Raising a lower bound with T1 and T2 operators, a few at a time: 8 electrons in 6 orbitals of the molecule O=C=NO with its O1–C–N angle at 180°

The molecule CHNO₂ (SMILES O=C=NO, with its heavy atoms numbered from the left), with its O1–C–N angle set to 180°. It lies in the xy plane. Bond lengths in Å: O1–C 1.16; C–N 1.20. We keep 8 electrons in 6 localized RHF/6-31G orbitals, and freeze the other 22. Filled in the mean field: 1 = σ(O1–C), 2 = πz(O1–C), 3 = sp(N), 4 = π(O1–C). Empty: 5 = π*(O1–C–N), 6 = σ*(O1–C).

Let a_p and b_p remove an up and a down electron from orbital p, and E_pq = a_p†a_q + b_p†b_q. Then H = Σ h_pq E_pq + ½ Σ (pq|rs) (E_pq E_rs − δ_qr E_ps) is defined by these rounded integrals, with h_pq = h_qp and (pq|rs) = (qp|rs) = (rs|pq). Any others are set to zero. That can drop small repulsion integrals, apart from their mean field, which we add to h. With that and the rounding, this H is only a model of the active space. Energies are in millihartree.
h11 = −5353, h22 = −4179, h33 = −2861, h44 = −4137, h55 = −3311, h66 = −3532, h13 = −18, h14 = 6, h15 = −5, h16 = −451, h34 = −46, h35 = 275, h36 = −32, h45 = −346, h46 = −7, h56 = −43
(11|11) = 907, (11|22) = 661, (11|33) = 288, (11|44) = 652, (11|55) = 554, (11|66) = 789, (22|22) = 686, (22|33) = 246, (22|44) = 598, (22|55) = 454, (22|66) = 619, (33|33) = 687, (33|44) = 259, (33|55) = 408, (33|66) = 295, (44|44) = 633, (44|55) = 490, (44|66) = 611, (55|55) = 540, (55|66) = 545, (66|66) = 740
(12|12) = 78, (13|13) = 3, (14|14) = 80, (15|15) = 29, (16|16) = 177, (23|23) = 2, (24|24) = 29, (25|25) = 11, (26|26) = 35, (34|34) = 11, (35|35) = 83, (36|36) = 5, (45|45) = 130, (46|46) = 36, (56|56) = 46
(11|13) = 6, (11|14) = −2, (11|15) = 6, (11|16) = 93, (11|34) = 6, (11|35) = −88, (11|36) = 10, (11|45) = 57, (11|56) = −5, (22|13) = 5, (22|14) = −3, (22|16) = 131, (22|34) = −16, (22|35) = −63, (22|36) = 8, (22|45) = 123, (22|46) = 4, (33|13) = −2, (33|14) = 4, (33|15) = −2, (33|16) = −38, (33|34) = −4, (33|35) = 134, (33|36) = −12, (33|45) = −67, (33|46) = −3, (33|56) = −2, (44|13) = 5, (44|14) = −4, (44|15) = −2, (44|16) = 104, (44|34) = −12, (44|35) = −73, (44|36) = 7, (44|45) = 116, (44|46) = 2, (55|14) = 3, (55|15) = −3, (55|16) = −19, (55|34) = 18, (55|35) = −40, (55|45) = −26, (55|46) = −5, (55|56) = 2, (66|13) = 5, (66|14) = 2, (66|15) = 4, (66|16) = 77, (66|34) = 7, (66|35) = −83, (66|36) = 7, (66|45) = 50
(12|26) = 24, (13|14) = 4, (13|15) = −8, (13|16) = 5, (13|36) = −2, (13|45) = 3, (13|46) = −7, (13|56) = 7, (14|16) = −4, (14|35) = 4, (14|36) = −13, (14|45) = −7, (14|46) = 14, (14|56) = 51, (15|16) = −3, (15|34) = 2, (15|35) = −3, (15|36) = 6, (15|46) = 29, (15|56) = −15, (16|34) = −28, (16|35) = 3, (16|36) = 4, (16|45) = 116, (16|46) = 5, (16|56) = 2, (23|24) = −2, (23|25) = −2, (24|25) = 12, (34|35) = −14, (34|45) = −31, (35|36) = −6, (35|45) = −4, (35|56) = 2, (36|45) = 4, (36|46) = 3, (36|56) = −13, (45|46) = 6, (46|56) = −2

E₀ is the lowest energy of this finite-basis H for 8 electrons with total spin 0. ⟨H⟩ is linear in the moments γ_pq = ⟨E_pq⟩ and Γ(pq|rs) = ⟨E_pq E_rs⟩ − δ_qr γ_ps, the spin-free one- and two-electron reduced density matrices (RDMs). As H is real, we can take the state to be real, with γ_pq = γ_qp and Γ(pq|rs) = Γ(rs|pq) = Γ(qp|sr). Minimizing ⟨H⟩ over all values of the moments that meet a chosen set of necessary conditions is a semidefinite program, and gives a lower bound (the variational 2-RDM method, or bootstrap).

Our operators are the excitations E_pq, the triplet excitations M_pq = √6 b_p†a_q, the singlet pairs S_pq = b_q a_p + b_p a_q, the triplet pairs T_pq = √6 a_q a_p, the hole pairs S† and T†, and c_p = √2 a_p and c†. The square roots only clear fractions. Averaging a state over all directions of its spin leaves γ and Γ unchanged, so we always do so, for trial states too. Then γ and Γ determine the averages of our operators' products, through ⟨a_p†a_q⟩ = γ_pq/2, ⟨a_p†b_r†b_s a_q⟩ = [2Γ(pq|rs) + Γ(ps|rq)]/6 and ⟨a_p†a_r†a_s a_q⟩ = [Γ(pq|rs) − Γ(ps|rq)]/6, and the same with a and b exchanged.

The N-representability conditions that we impose are:
- Sum rules, two for the number of electrons and one for the total spin: Σ γ_pp = 8, Σ_r Γ(pq|rr) = 7γ_pq and Σ_r Γ(pr|rq) = −2γ_pq.
- The square O†O has ⟨O†O⟩ ≥ 0 for every real combination O of the operators in a chosen basis, so that their moment matrix ⟨A†B⟩ is positive semidefinite. It has a block for each type of operator, and the constant 1 counts as type E. Complete blocks give the P (S, T), Q (S†, T†) and G (E, M) conditions.

For a cubic operator O, the three-body terms cancel in the anticommutator {O†, O} = O†O + OO†, which we take as its square. So ⟨{O†, O}⟩ ≥ 0 is one more condition on the same moments (Erdahl). Cubic operators in the basis get blocks of their own, with entries ⟨{A†, B}⟩. The blocks Ec and Ma hold the products E_pq c_r (spin 1/2) and M_pq a_r (spin 3/2), and if complete they give the T2 condition. Sc and Ta hold S_pq c_r (spin 1/2) and T_pq a_r (spin 3/2), and give T1. Not all are independent, as S_pq c_r + S_qr c_p + S_rp c_q = 0.

This H is small enough to diagonalize, so we do that first. To make a trial state, we take the main kets of the exact lowest state, and optimize and round their amplitudes. This trial state, which we don't normalize, gives an upper bound. In its kets, pq creates the singlet pair a_p†b_q† + a_q†b_p†, and pp creates a_p†b_p†.
ψ = 1000|11 22 33 44⟩ − 108|11 22 33 55⟩ − 57|11 22 44 55⟩ − 49|22 33 44 66⟩ − 31|11 22 33 45⟩ − 29|16 22 33 45⟩ − 18|11 22 33 66⟩ + 18|14 22 33 56⟩ − 16|11 33 44 66⟩ − 13|11 22 34 55⟩ − 9|11 22 35 44⟩ − 9|16 22 33 55⟩ − 9|22 33 44 55⟩ − 8|11 22 33 56⟩ + 8|22 33 55 66⟩ − 6|11 33 44 55⟩ + 3|14 22 33 55⟩ + 3|14 22 33 66⟩ − 3|16 22 34 55⟩ + 3|22 44 55 66⟩ − 2|11 22 33 46⟩ + 2|11 22 34 66⟩ − 2|11 22 36 45⟩ + 2|11 33 55 66⟩ − 2|15 22 36 44⟩ + 2|16 22 33 44⟩ + |11 22 44 56⟩ + |11 22 55 66⟩ − |13 22 44 55⟩ + |13 22 44 66⟩ + |16 22 44 55⟩ + |22 35 44 66⟩
Its energy is U ≈ −19782.911, and its correlation energy, counted from its first ket, is 46. The orbitals hold 1.99, 2.00, 1.99, 1.97, 0.04 and 0.01 electrons. By the gap we mean U minus the lower bound, and by a gain or loss a rise or fall of the lower bound. We also use E₀ to judge our progress and decide when to stop.

We start with every linear and quadratic operator in the basis. The bound is then −19784.194.

At each step we look for single operators or small groups that would rule out the current minimizer, and shortlist them, mainly by cheap estimates that use ψ. We try each candidate by solving again, and keep the one that raises the bound most per operator. Those that we show or work through are picked afterwards: the winner, and a sample that favours large gains and violations. Choices are made before rounding, and ties or very near ties are broken arbitrarily. Gains, losses and computed bounds follow from the rounded gaps, so a very small gain or loss shows as zero. Moments, matrix entries, weights and other diagnostics are each rounded from unrounded values, so they can disagree in the last digits, or show as zero when small. Numbers are computed in floating point unless they are called proved. Proved bounds are rounded outwards, and the windows between them come from the printed numbers, as do percentages. By the minimizer we mean the optimal moments, taken near their analytic centre if they aren't unique.

The dual solution is a certificate: it writes ⟨H⟩ as the bound plus nonnegative terms, such as weighted squares. A term's slack is its value in ψ, so the slacks add up to the gap and show where the bound, or ψ, falls short. In a tight certificate, an operator's square can therefore have a large weight only if the operator nearly annihilates ψ. A certificate's split into squares isn't unique, so squares that we quote in different places can come from different splits.

Step 1. The gap is 1.283. We try 28 candidates, and show 6.
Slack in each block or other part of the certificate, leaving out any that rounds to zero: E 0.79, M 0.10, S 0.03, S† 0.08, T† 0.28.
Gains from some candidates: E45c1 and E46c1 → 0.003; M22a5 → 0.026; M33a4 → 0.003; M41a4, M41a5 and M55a6 → 0.013; S44c6, S45c6 and S66c1 → 0.001; S44c6, S46c5 and S66c1 → 0.002.
A larger group can help where its members can't. So when progress is slow, we may also add many of a block's operators at once, and repeatedly drop those that the certificate needs least. Of the groups along the way that are small enough for one step (never over 14) and keep over 15% of the gain that the pruning starts with, we take the one that gains most per operator. Blocks that are hardly violated or lack fewer than four operators are left out. A dash means that the operators added gain too little to be worth pruning, or that pruning left no such group. In blocks Ec, Ma and Sc the pruning starts from only 64 of the missing operators.
block | lowest eigenvalue if complete | missing operators | gain from all | group left by pruning | its gain | per operator
Ec | −0.0055 | 216 | 1.232 | E11c6, E15c4, E16c1, E21c2, E22c1, E36c3, E41c5, E45c1, E46c4, E46c5, E51c4, E55c6 | 0.195 | 0.016
Ma | −0.0068 | 90 | 1.000 | M11a6, M14a5, M31a4, M31a5, M35a6, M41a4, M41a5, M41a6, M45a6, M51a4, M54a6, M55a6, M61a4, M61a6 | 0.436 | 0.031
Sc | −0.0065 | 90 | 0.507 | S22c1, S33c1, S44c1, S45c6, S46c5, S55c1, S55c6, S66c1 | 0.168 | 0.021
We keep M11a6, M14a5, M31a4, M31a5, M35a6, M41a4, M41a5, M41a6, M45a6, M51a4, M54a6, M55a6, M61a4 and M61a6.

If a square averages to −v at the minimizer, forcing it up to zero should raise the bound by about kv²/2, where k is its stiffness. A new operator often gains more than that, since it allows other squares too. One extra solve gives the stiffness of every square: 1/k = gᵀ(∇²Φ)⁻¹g, where g is the gradient of that average with respect to the independent moments, and Φ = −μ Σ log det is the interior-point solver's barrier, summed over the blocks and scalar inequalities, at the central path's point with μ = gap/200.

Step 2. The gap is 0.847. We try 30 candidates, and show 7.
Terms with most slack, taking at most one from each block: the square of E16 + 0.31 E45 − 0.18 E33 + 0.52 + … with weight 731 has 0.18; the square of M41a4 − 0.6 M54a6 + 0.45 M11a6 − 0.29 M41a5 + … with weight 90 has 0.11.
The minimizer has Γ(55|66) = 0.0102 (0.0074 in ψ) and Γ(11|55) = 0.0727 (0.0709 in ψ). For A = M51a6, B = M11a4 and C = M11a6,
⟨{A†, A}⟩ = 3γ55 − 2Γ(11|55) + Γ(11|66) − Γ(15|51) − Γ(16|61) − 2Γ(55|66) − Γ(56|65) = 0.0021
⟨{A†, B}⟩ = −Γ(14|65) − 2Γ(15|64) = 0.0051, ⟨{B†, B}⟩ = 3γ11 − 3Γ(11|11) − Γ(11|44) − 2Γ(14|41) = 0.0092
⟨{A†, C}⟩ = 3γ15 − 3Γ(11|15) − 2Γ(15|66) − Γ(16|65) = −0.0007, ⟨{B†, C}⟩ = −Γ(11|46) − 2Γ(14|61) = 0.0004, ⟨{C†, C}⟩ = 3γ11 − 3Γ(11|11) − Γ(11|66) − 2Γ(16|61) = 0.004
So O = A − 0.5B + 0.2C has ⟨{O†, O}⟩ = −0.00090, against 0.0022 in ψ.
Adding M11a4 and M51a6 would give the enlarged matrix the lowest eigenvalue −0.0018, whose eigenvector's square has stiffness 9800, which suggests a gain of 0.016. They gain 0.047, and separately they gain 0.018 and 0.007.
Other candidates:
add | lowest eigenvector of the enlarged matrix | eigenvalue −v | eigenvector's square in ψ | k | kv²/2 | gain
M11a3 | 0.7 M41a6 + 0.6 M61a6 − 0.3 M11a6 + 0.1 M11a3 + … | −0.00032 | 0.00057 | 180000 | 0.009 | 0.018
M11a5 | 0.7 M41a6 − 0.4 M11a6 + 0.3 M14a5 − 0.3 M11a5 + … | −0.00082 | 0.00016 | 180000 | 0.061 | 0.078
M14a6 | 0.7 M41a6 − 0.5 M11a6 + 0.3 M14a5 + 0.1 M14a6 + … | −0.00089 | 0.00018 | 200000 | 0.079 | 0.081
M22a6 | 0.7 M22a6 + 0.6 M55a6 − 0.4 M11a6 + 0.2 M14a5 + … | −0.0011 | 0.00011 | 140000 | 0.085 | 0.086
M43a6 | 0.5 M41a6 + 0.5 M11a6 + 0.4 M41a4 + 0.1 M43a6 + … | −0.00045 | 0.00027 | 490000 | 0.050 | 0.063
M65a6 | 0.7 M41a6 − 0.4 M65a6 − 0.4 M61a6 − 0.3 M11a6 + … | −0.0011 | 0.00021 | 80000 | 0.048 | 0.090
We keep M65a6, which takes two electrons from π*(O1–C–N) and σ*(O1–C) and puts one into σ*(O1–C).

Step 3. The gap is 0.757. We try 30 candidates, and show 11.
(a) The minimizer has Γ(22|55) = 0.0798 (0.0783 in ψ) and Γ(15|51) = −0.0395 (−0.0385 in ψ; coefficient 29 in ⟨H⟩, counting every term with this moment). For A = M22a6, B = M11a6, C = M55a6 and D = M45a6,
⟨{A†, A}⟩ = 3γ22 − 3Γ(22|22) − Γ(22|66) − 2Γ(26|62) = 0.00009
⟨{A†, B}⟩ = −Γ(11|22) − 2Γ(12|21) = 0.00043, ⟨{B†, B}⟩ = 3γ11 − 3Γ(11|11) − Γ(11|66) − 2Γ(16|61) = 0.0041
⟨{A†, C}⟩ = −Γ(22|55) − 2Γ(25|52) = −0.00074, ⟨{B†, C}⟩ = −Γ(11|55) − 2Γ(15|51) = 0.0059, ⟨{C†, C}⟩ = 3γ55 − 3Γ(55|55) − Γ(55|66) − 2Γ(56|65) = 0.0161
⟨{A†, D}⟩ = −Γ(22|45) − 2Γ(24|52) = 0.000, ⟨{B†, D}⟩ = −Γ(11|45) − 2Γ(14|51) = −0.001, ⟨{C†, D}⟩ = 3γ45 − 3Γ(45|55) − 2Γ(45|66) − Γ(46|65) = −0.190, ⟨{D†, D}⟩ = 3γ44 − 2Γ(44|55) − 2Γ(44|66) − Γ(45|54) − Γ(46|64) + Γ(55|66) − Γ(56|65) = 5.84
So O = A − 0.6B + 0.4C + 0.01D has ⟨{O†, O}⟩ = −0.00072, against 0.00021 in ψ.
Adding M22a6 would give eigenvalue −0.00077 and stiffness 150000, so we expect 0.044. It gains 0.060.
(b) The minimizer has Γ(22|55) = 0.0798 (0.0783 in ψ). For A = M22a5,
⟨{A†, A}⟩ = 3γ22 − 3Γ(22|22) − Γ(22|55) − 2Γ(25|52) = −0.00063
So O = A has ⟨{O†, O}⟩ = −0.00063, against 0 in ψ.
Adding M22a5 would give eigenvalue −0.00063 and stiffness 150000, so we expect 0.030. It gains 0.045.
Gains from other candidates: M11a3 → 0.015; M11a4, M14a6 and M51a6 → 0.058; M13a6 → 0.009; M33a6 → 0.011; M34a5 → 0.005; M43a6 → 0.058; M51a3 → 0.059; M53a6 → 0.013; M63a6 → 0.015.
We keep M22a6, which takes two electrons from πz(O1–C) and σ*(O1–C) and puts one into πz(O1–C).

Step 4. The gap is 0.697. We try 30 candidates, and show 6.
The minimizer has γ45 = −0.0545 (−0.0530 in ψ; coefficient −692 in ⟨H⟩) and Γ(55|66) = 0.0098 (0.0074 in ψ). For A = M51a6, B = M11a4, C = M41a6 and D = M14a6,
⟨{A†, A}⟩ = 3γ55 − 2Γ(11|55) + Γ(11|66) − Γ(15|51) − Γ(16|61) − 2Γ(55|66) − Γ(56|65) = 0.00183
⟨{A†, B}⟩ = −Γ(14|65) − 2Γ(15|64) = 0.00418, ⟨{B†, B}⟩ = 3γ11 − 3Γ(11|11) − Γ(11|44) − 2Γ(14|41) = 0.0095
⟨{A†, C}⟩ = 3γ45 − 2Γ(11|45) − Γ(14|51) − 2Γ(45|66) − Γ(46|65) = −0.00058, ⟨{B†, C}⟩ = −3Γ(14|64) = 0.0001, ⟨{C†, C}⟩ = 3γ44 − 2Γ(11|44) + Γ(11|66) − Γ(14|41) − Γ(16|61) − 2Γ(44|66) − Γ(46|64) = 0.0025
⟨{A†, D}⟩ = −3Γ(14|15) = 0.0013, ⟨{B†, D}⟩ = 3Γ(11|16) + Γ(14|46) − Γ(16|44) = 0.0131, ⟨{C†, D}⟩ = −3Γ(14|14) = −0.0099, ⟨{D†, D}⟩ = 3γ11 − 2Γ(11|44) − 2Γ(11|66) − Γ(14|41) − Γ(16|61) + Γ(44|66) − Γ(46|64) = 0.092
So O = A − 0.6B + 0.6C + 0.1D has ⟨{O†, O}⟩ = −0.0012, against 0.0023 in ψ.
Adding M11a4, M14a6 and M51a6 would give eigenvalue −0.0016 and stiffness 23000, so we expect 0.029. They gain 0.063, and separately they gain 0.015, 0.022 and 0.012.
Other candidates:
add | eigenvector | −v | in ψ | k | kv²/2 | gain
M11a4 | 0.6 M61a6 − 0.5 M11a6 − 0.4 M41a4 + 0.2 M11a4 + … | −0.00031 | 0.00031 | 200000 | 0.010 | 0.015
M11a5 | 0.5 M65a6 + 0.4 M14a5 − 0.4 M11a5 + 0.3 M41a5 + … | −0.00026 | 0.00032 | 130000 | 0.004 | 0.012
M31a3 | 0.5 M61a6 + 0.4 M41a4 − 0.4 M54a6 + 0.3 M31a3 + … | −0.00024 | 0.00039 | 300000 | 0.009 | 0.016
M43a6 | 0.6 M41a6 + 0.5 M11a6 + 0.4 M41a4 + 0.1 M43a6 + … | −0.00043 | 0.00020 | 550000 | 0.051 | 0.057
M51a3 | 0.5 M41a6 − 0.4 M41a5 + 0.4 M41a4 − 0.012 M51a3 + … | −0.00048 | 0.00021 | 510000 | 0.059 | 0.067
We keep M51a3, which takes two electrons from σ(O1–C) and sp(N) and puts one into π*(O1–C–N).

Step 5. The gap is 0.630. We try 30 candidates, and show 8.
Slack by part: E 0.29, M 0.04, S 0.02, S† 0.10, T† 0.07, Ma 0.11.
Terms with most slack: the square of E16 + 0.29 E45 − 0.19 E33 + 0.43 + … with weight 733 has 0.18; the square of M41a4 + 0.56 M22a6 − 0.46 M41a5 − 0.46 M54a6 + … with weight 82 has 0.05.
For A = M11a6, B = M44a6, C = M45a6 and D = M51a3,
⟨{A†, A}⟩ = 3γ11 − 3Γ(11|11) − Γ(11|66) − 2Γ(16|61) = 0.004237
⟨{A†, B}⟩ = −Γ(11|44) − 2Γ(14|41) = −0.010775, ⟨{B†, B}⟩ = 3γ44 − 3Γ(44|44) − Γ(44|66) − 2Γ(46|64) = 0.03352
⟨{A†, C}⟩ = −Γ(11|45) − 2Γ(14|51) = −0.0008, ⟨{B†, C}⟩ = −3Γ(44|45) + Γ(45|66) − Γ(46|65) = 0.1887, ⟨{C†, C}⟩ = 3γ44 − 2Γ(44|55) − 2Γ(44|66) − Γ(45|54) − Γ(46|64) + Γ(55|66) − Γ(56|65) = 5.84
⟨{A†, D}⟩ = −2Γ(15|36) − Γ(16|35) = 0.0201, ⟨{B†, D}⟩ = 0, ⟨{C†, D}⟩ = 0, ⟨{D†, D}⟩ = 3γ55 + Γ(11|33) − 2Γ(11|55) − Γ(13|31) − Γ(15|51) − 2Γ(33|55) − Γ(35|53) = 5.86
So O = A + 0.4B − 0.013C − 0.003D has ⟨{O†, O}⟩ = −0.000042, against 0.00027 in ψ.
Adding M44a6 would give eigenvalue −0.00026 and stiffness 300000, so we expect 0.010. It gains 0.017.
Other candidates:
add | eigenvector | −v | in ψ | k | kv²/2 | gain
M14a6 | 0.6 M11a6 − 0.4 M61a6 − 0.4 M14a5 − 0.1 M14a6 + … | −0.00034 | 0.00020 | 150000 | 0.009 | 0.024
M31a3 | 0.4 M31a3 + 0.4 M61a6 + 0.4 M11a6 + 0.4 M41a4 + … | −0.00032 | 0.00022 | 300000 | 0.015 | 0.037
M33a6 | 0.6 M33a6 − 0.5 M11a6 + 0.5 M41a6 − 0.2 M65a6 + … | −0.00046 | 0.00032 | 74000 | 0.008 | 0.017
M43a6 | 0.6 M41a6 − 0.5 M55a6 + 0.4 M11a6 + 0.1 M43a6 + … | −0.00020 | 0.00021 | 310000 | 0.006 | 0.014
M51a5 | 0.6 M54a6 + 0.6 M51a5 − 0.3 M11a6 + 0.3 M14a5 + … | −0.00054 | 0.00060 | 180000 | 0.026 | 0.040
M51a6 | 0.6 M11a6 − 0.5 M55a6 − 0.5 M51a6 − 0.3 M14a5 + … | −0.00047 | 0.00076 | 12000 | 0.001 | 0.007
M64a6 | 0.8 M61a6 − 0.4 M11a6 − 0.2 M54a6 + 0.1 M64a6 + … | −0.00026 | 0.00030 | 240000 | 0.008 | 0.009
We keep M51a5, which takes two electrons from σ(O1–C) and π*(O1–C–N) and puts one into π*(O1–C–N).

Step 6. The gap is 0.590. We try 30 candidates, and show 10.
The minimizer has Γ(55|66) = 0.0093 (0.0074 in ψ) and Γ(11|55) = 0.0722 (0.0709 in ψ). For A = M51a6, B = M11a4, C = M61a6 and D = M41a4,
⟨{A†, A}⟩ = 3γ55 − 2Γ(11|55) + Γ(11|66) − Γ(15|51) − Γ(16|61) − 2Γ(55|66) − Γ(56|65) = 0.00183
⟨{A†, B}⟩ = −Γ(14|65) − 2Γ(15|64) = 0.00398, ⟨{B†, B}⟩ = 3γ11 − 3Γ(11|11) − Γ(11|44) − 2Γ(14|41) = 0.0097
⟨{A†, C}⟩ = 3γ56 − 2Γ(11|56) − Γ(15|61) − 3Γ(56|66) = −0.00017, ⟨{B†, C}⟩ = −Γ(14|66) − 2Γ(16|64) = −0.00149, ⟨{C†, C}⟩ = 3γ66 − Γ(11|66) − 2Γ(16|61) − 3Γ(66|66) = 0.0044
⟨{A†, D}⟩ = −Γ(44|56) − 2Γ(45|64) = −0.00126, ⟨{B†, D}⟩ = 3γ14 − 3Γ(11|14) − 3Γ(14|44) = 0.0003, ⟨{C†, D}⟩ = −Γ(44|66) − 2Γ(46|64) = 0.0062, ⟨{D†, D}⟩ = 3γ44 − Γ(11|44) − 2Γ(14|41) − 3Γ(44|44) = 0.0166
So O = A − 0.5B − 0.5C + 0.3D has ⟨{O†, O}⟩ = −0.00041, against 0.0028 in ψ.
Adding M11a4 and M51a6 would give eigenvalue −0.0012 and stiffness 16000, so we expect 0.012. They gain 0.033, and separately they gain 0.014 and 0.013.
Other candidates:
add | eigenvector | −v | in ψ | k | kv²/2 | gain
M13a5 | 0.7 M11a6 − 0.4 M14a5 − 0.3 M41a6 − 0.06 M13a5 + … | −0.000046 | 0.00019 | 2200000 | 0.002 | 0.006
M22a5 | 0.9 M22a5 + 0.4 M22a6 − 0.1 M61a6 − 0.1 M51a5 + … | −0.00013 | 0.000007 | 200000 | 0.002 | 0.004
M33a5 | 0.6 M11a6 − 0.4 M55a6 − 0.4 M14a5 − 0.3 M33a5 + … | −0.000081 | 0.00024 | 440000 | 0.001 | 0.006
M43a6 | 0.6 M41a6 − 0.4 M55a6 + 0.4 M11a6 + 0.1 M43a6 + … | −0.00014 | 0.00027 | 350000 | 0.003 | 0.009
M51a6 | 0.6 M11a6 − 0.5 M51a6 − 0.4 M55a6 + 0.3 M65a6 + … | −0.00067 | 0.00085 | 12000 | 0.003 | 0.013
M51a6, M61a5 | 0.7 M51a6 − 0.4 M61a6 + 0.3 M41a4 − 0.3 M11a6 + … | −0.0013 | 0.0013 | 14000 | 0.012 | 0.039
M54a5 | 0.5 M54a6 − 0.5 M61a6 + 0.4 M51a5 + 0.3 M54a5 + … | −0.00054 | 0.00062 | 68000 | 0.010 | 0.020
M61a5 | 0.6 M61a6 − 0.4 M41a4 − 0.3 M51a5 − 0.08 M61a5 + … | −0.00055 | 0.00049 | 120000 | 0.018 | 0.024
M64a6 | 0.6 M61a6 − 0.5 M54a6 − 0.4 M51a5 + 0.1 M64a6 + … | −0.00041 | 0.00056 | 120000 | 0.010 | 0.014
We keep M61a5, which takes two electrons from σ(O1–C) and π*(O1–C–N) and puts one into σ*(O1–C). Since M61a5 takes an electron from the nearly empty π*(O1–C–N), and its adjoint puts an electron into the nearly full σ(O1–C), both nearly annihilate ψ, and its square averages to only 0.11 there.

Step 7. The gap is 0.566. We try 31 candidates, and show 10.
add | eigenvector | −v | in ψ | k | kv²/2 | gain
E22c6, E26c2 | 0.9 E26c2 + 0.4 E22c6 | −0.000035 | 0 | 960000 | 0.001 | 0.002
M13a5 | 0.7 M11a6 − 0.4 M14a5 − 0.3 M41a6 − 0.06 M13a5 + … | −0.000047 | 0.00019 | 1800000 | 0.002 | 0.006
M21a2 | 0.7 M21a2 − 0.3 M11a6 + 0.3 M22a6 + 0.3 M54a6 + … | −0.00013 | 0.00021 | 270000 | 0.002 | 0.004
M33a6 | 0.7 M41a6 + 0.5 M33a6 − 0.3 M11a6 + 0.3 M41a4 + … | −0.00026 | 0.00018 | 130000 | 0.004 | 0.012
M34a5 | 0.6 M55a6 − 0.4 M54a6 − 0.3 M51a5 + 0.05 M34a5 + … | −0.000058 | 0.00041 | 780000 | 0.001 | 0.005
M34a6 | 0.6 M61a6 − 0.4 M41a4 − 0.3 M11a6 + 0.2 M34a6 + … | −0.00045 | 0.00041 | 47000 | 0.005 | 0.015
M43a6 | 0.6 M41a6 + 0.4 M11a6 − 0.4 M55a6 + 0.1 M43a6 + … | −0.00013 | 0.00025 | 410000 | 0.003 | 0.009
M44a6 | 0.7 M41a6 − 0.4 M11a6 − 0.3 M44a6 + 0.3 M41a4 + … | −0.00018 | 0.00012 | 330000 | 0.005 | 0.012
M51a6 | 0.8 M51a6 − 0.3 M11a6 − 0.3 M61a6 + 0.3 M41a4 + … | −0.0011 | 0.0014 | 12000 | 0.007 | 0.015
M61a3 | 0.9 M41a6 + 0.3 M61a6 + 0.2 M11a6 − 0.005 M61a3 + … | −0.00013 | 0.00016 | 790000 | 0.007 | 0.010
We keep M34a6, which takes two electrons from π(O1–C) and σ*(O1–C) and puts one into sp(N). Since M34a6 puts an electron into the nearly full sp(N), and its adjoint puts an electron into the nearly full π(O1–C), both nearly annihilate ψ, and its square averages to only 0.088 there.

Step 8. The gap is 0.551. We try 28 candidates, and show 9.
add | eigenvector | −v | in ψ | k | kv²/2 | gain
E22c6, E26c2 | 0.9 E26c2 + 0.4 E22c6 | −0.000041 | 0 | 960000 | 0.001 | 0.001
M11a5 | 0.6 M65a6 + 0.5 M14a5 − 0.4 M11a5 + 0.3 M54a6 + … | −0.00030 | 0.00023 | 89000 | 0.004 | 0.008
M15a6 | 0.8 M41a4 − 0.4 M61a6 − 0.3 M54a6 + 0.004 M15a6 + … | −0.000060 | 0.00038 | 1800000 | 0.003 | 0.006
M33a6 | 0.7 M33a6 − 0.4 M11a6 + 0.3 M41a6 + 0.3 M31a5 + … | −0.00056 | 0.00011 | 75000 | 0.012 | 0.020
M34a5 | 0.6 M55a6 − 0.4 M54a6 + 0.3 M61a6 + 0.06 M34a5 + … | −0.000076 | 0.00037 | 790000 | 0.002 | 0.006
M43a6 | 0.5 M41a6 + 0.4 M61a6 − 0.4 M22a6 + 0.3 M43a6 + … | −0.00018 | 0.00029 | 150000 | 0.002 | 0.005
M44a6 | 0.7 M11a6 + 0.5 M44a6 − 0.4 M41a6 − 0.2 M31a5 + … | −0.00029 | 0.00013 | 330000 | 0.014 | 0.020
M51a6 | 0.8 M51a6 − 0.3 M11a6 − 0.3 M61a6 + 0.3 M41a4 + … | −0.0011 | 0.0015 | 13000 | 0.008 | 0.015
M61a3 | 0.8 M41a6 + 0.3 M61a6 + 0.3 M11a6 − 0.004 M61a3 + … | −0.000094 | 0.00016 | 1100000 | 0.005 | 0.008
We keep M33a6, which takes two electrons from sp(N) and σ*(O1–C) and puts one into sp(N).

Step 9. The gap is 0.531. We try 27 candidates, and show 7.
(a) The minimizer has Γ(22|55) = 0.0789 (0.0783 in ψ). For A = M22a5,
⟨{A†, A}⟩ = 3γ22 − 3Γ(22|22) − Γ(22|55) − 2Γ(25|52) = −0.00009
So O = A has ⟨{O†, O}⟩ = −0.000090, against 0 in ψ.
Adding M22a5 would give eigenvalue −0.00010 and stiffness 310000, so we expect 0.002. It gains 0.002.
(b) The minimizer has Γ(55|66) = 0.0089 (0.0074 in ψ) and Γ(11|55) = 0.0722 (0.0709 in ψ). For A = M51a6, B = M11a6, C = M41a5 and D = M61a5,
⟨{A†, A}⟩ = 3γ55 − 2Γ(11|55) + Γ(11|66) − Γ(15|51) − Γ(16|61) − 2Γ(55|66) − Γ(56|65) = 0.00175
⟨{A†, B}⟩ = 3γ15 − 3Γ(11|15) − 2Γ(15|66) − Γ(16|65) = 0.00028, ⟨{B†, B}⟩ = 3γ11 − 3Γ(11|11) − Γ(11|66) − 2Γ(16|61) = 0.00438
⟨{A†, C}⟩ = −3Γ(45|65) = −0.00222, ⟨{B†, C}⟩ = −2Γ(14|56) − Γ(16|54) = 0.0171, ⟨{C†, C}⟩ = 3γ44 − 2Γ(11|44) + Γ(11|55) − Γ(14|41) − Γ(15|51) − 2Γ(44|55) − Γ(45|54) = 0.085
⟨{A†, D}⟩ = −3Γ(56|56) = −0.0131, ⟨{B†, D}⟩ = −3Γ(16|56) = −0.0003, ⟨{C†, D}⟩ = 3γ46 − 2Γ(11|46) − Γ(14|61) − Γ(45|56) − 2Γ(46|55) = −0.0009, ⟨{D†, D}⟩ = 3γ66 + Γ(11|55) − 2Γ(11|66) − Γ(15|51) − Γ(16|61) − 2Γ(55|66) − Γ(56|65) = 0.110
So O = A − 0.6B + 0.14C + 0.1D has ⟨{O†, O}⟩ = −0.00035, against 0.0025 in ψ.
Adding M51a6 would give eigenvalue −0.0011 and stiffness 12000, so we expect 0.007. It gains 0.015.
(c) For A = E26c2 and B = E22c6,
⟨{A†, A}⟩ = 2γ22 − Γ(22|22) + Γ(22|66) + 2Γ(26|62) = 1.999141
⟨{A†, B}⟩ = −γ22 − Γ(22|22) = −3.998371, ⟨{B†, B}⟩ = 2γ22 + 2Γ(22|22) = 7.99674
So O = A + 0.5B has ⟨{O†, O}⟩ = −0.000045, against 0 in ψ.
Adding E22c6 and E26c2 would give eigenvalue −0.000036 and stiffness 900000, so we expect 0.001. They gain 0.001.
Gains from other candidates: M13a4 → 0.003; M15a6 → 0.005; M31a6 → 0.002; M44a5 → 0.009.
We keep M51a6, which takes two electrons from σ(O1–C) and σ*(O1–C) and puts one into π*(O1–C–N). The new certificate has M51a6 in the square of M41a4 + 0.95 M14a5 − 0.86 M11a6 + 0.83 M51a6 − 0.65 M61a6 + …, with weight 12, and its cross terms with M51a6 supply −38 of the coefficient −86 of γ56 in ⟨H⟩.

Step 10. The gap is 0.516. We try 33 candidates, and show 7.
Gains from some candidates: E22c6 and E26c2 → 0.002; M11a4, M11a5 and M14a6 → 0.031; M21a2 → 0.004; M31a6 → 0.007; M34a5 → 0.006; M53a6 → 0.011; M63a5 → 0.004.
We again add many operators at once and prune them. In blocks Ec, Ma and Sc the pruning starts from only 64 of the missing operators.
block | lowest eigenvalue if complete | missing operators | gain from all | group left by pruning | its gain | per operator
Ec | −0.0027 | 216 | 0.465 | – | – | –
Ma | −0.0017 | 68 | 0.233 | M11a5, M13a6, M31a6, M34a5, M53a4 | 0.060 | 0.012
Sc | −0.0029 | 90 | 0.134 | S22c1, S35c1, S44c1, S45c6, S55c6, S66c1 | 0.053 | 0.0088
We keep M11a5, M13a6, M31a6, M34a5 and M53a4.

Step 11. The gap is 0.456. We try 34 candidates, and show 7.
Terms with most slack: the square of E16 + 0.3 E45 − 0.17 E33 + 0.41 + … with weight 737 has 0.17; the square of M11a6 − 0.97 M41a5 + 0.91 M41a4 − 0.77 M54a6 + … with weight 34 has 0.05; the square of S14† + 0.08 S46† + 0.08 S13† + 0.07 S56† + … with weight 461 has 0.038.
Gains from some candidates: M11a4 → 0.007; M11a4 and M14a6 → 0.023; M13a5 → 0.004; M33a4 → 0.004; M43a6 → 0.013; M61a3 → 0.010; M63a6 → 0.005.
We again add many operators at once and prune them. In blocks Ec and Sc the pruning starts from only 64 of the missing operators.
block | lowest eigenvalue if complete | missing operators | gain from all | group left by pruning | its gain | per operator
Ec | −0.0022 | 216 | 0.405 | – | – | –
Ma | −0.0014 | 63 | 0.173 | M13a4, M13a5, M14a6, M15a6, M21a6, M24a5, M32a5, M41a3, M42a5, M43a6, M52a4, M53a6, M61a2, M63a4 | 0.088 | 0.0063
Sc | −0.0020 | 90 | 0.110 | S22c1, S33c1, S34c1, S55c1, S66c1 | 0.025 | 0.0050
We keep M43a6, which takes two electrons from sp(N) and σ*(O1–C) and puts one into π(O1–C).

In tables, O combines the new operators, and perhaps some already in the basis, so that its square has a negative average at the minimizer.

Steps 12 to 16, showing only what we keep:
step | gap | add | O | ⟨{O†, O}⟩ | in ψ | gain
12 | 0.443 | M61a3 | (no short one found with round coefficients and a sizeable violation) | – | – | 0.009
13 | 0.434 | M11a4, M14a6 | M11a4 − M11a5 − 0.9 M41a6 − 0.9 M51a6 − 0.6 M14a6 + 0.04 M61a4 | −0.0014 | 0.0023 | 0.022
14 | 0.412 | M15a6 | (no short one found with round coefficients and a sizeable violation) | – | – | 0.015
15 | 0.397 | M63a6 | (no short one found with round coefficients and a sizeable violation) | – | – | 0.008
16 | 0.389 | M53a6 | (no short one found with round coefficients and a sizeable violation) | – | – | 0.007

At step 6 we also tried adding many operators at once and pruning them, but got no better small group. With 34 operators added, the bound is −19783.293 and the gap is 0.382. We stop here to keep the program small.

To judge what completing one block would gain, we can add up kv²/2 over the negative eigenvectors that it would have at the last minimizer:
block | lowest eigenvalue | Σ kv²/2 | gain
Ec | −0.0016 | 0.50 | 0.332
Ma | −0.0011 | 0.10 | 0.099
Sc | −0.0013 | 0.047 | 0.079
Ta | 0.0005 | 0 | 0.000
Completing every cubic block would leave a gap of 0.049.

To see which of the first 15 choices still matter, we take each out of the final basis in turn:
operators | gain when added | loss if removed now
M11a6, M14a5, M31a4, M31a5, M35a6, M41a4, M41a5, M41a6, M45a6, M51a4, M54a6, M55a6, M61a4, M61a6 | 0.436 | 0.716
M65a6 | 0.090 | 0.025
M22a6 | 0.060 | 0.054
M51a3 | 0.067 | 0.024
M51a5 | 0.040 | 0.007
M61a5 | 0.024 | 0.015
M34a6 | 0.015 | 0.017
M33a6 | 0.020 | 0.012
M51a6 | 0.015 | 0.024
M11a5, M13a6, M31a6, M34a5, M53a4 | 0.060 | 0.068
M43a6 | 0.013 | 0.007
M61a3 | 0.009 | 0.009
M11a4, M14a6 | 0.022 | 0.037
M15a6 | 0.015 | 0.017
M63a6 | 0.008 | 0.008

The sum-of-squares certificate for the conditions that we chose, rounded to rational numbers and verified in exact arithmetic, proves E₀ ≥ −19783.293. These are some of its main squares:
weight | operator | slack
127 | M22a6 + 0.56 M55a6 − 0.25 M41a5 + 0.22 M33a6 + … | 0.006
91 | M41a6 − 0.57 M65a6 + 0.46 M11a5 − 0.22 M33a6 + … | 0.008
63 | M11a6 − 0.57 M41a5 + 0.49 M11a5 − 0.43 M54a6 + … | 0.023
52 | M33a6 + 0.67 M55a6 + 0.49 M41a4 − 0.37 M41a5 + … | 0.012
44 | M61a6 − 0.57 M41a4 + 0.3 M55a6 + 0.29 M11a4 + … | 0.010
41 | M34a5 + 0.96 M31a6 + 0.37 M51a6 + 0.29 M11a5 + … | 0.015

With the trial state, we have proved −19783.293 ≤ E₀ ≤ −19782.910, a window of 0.383, or 0.83% of ψ's correlation energy. Our earlier diagonalization gave E₀ ≈ −19782.942, so the lower bound is off by 0.351 and the upper by 0.032.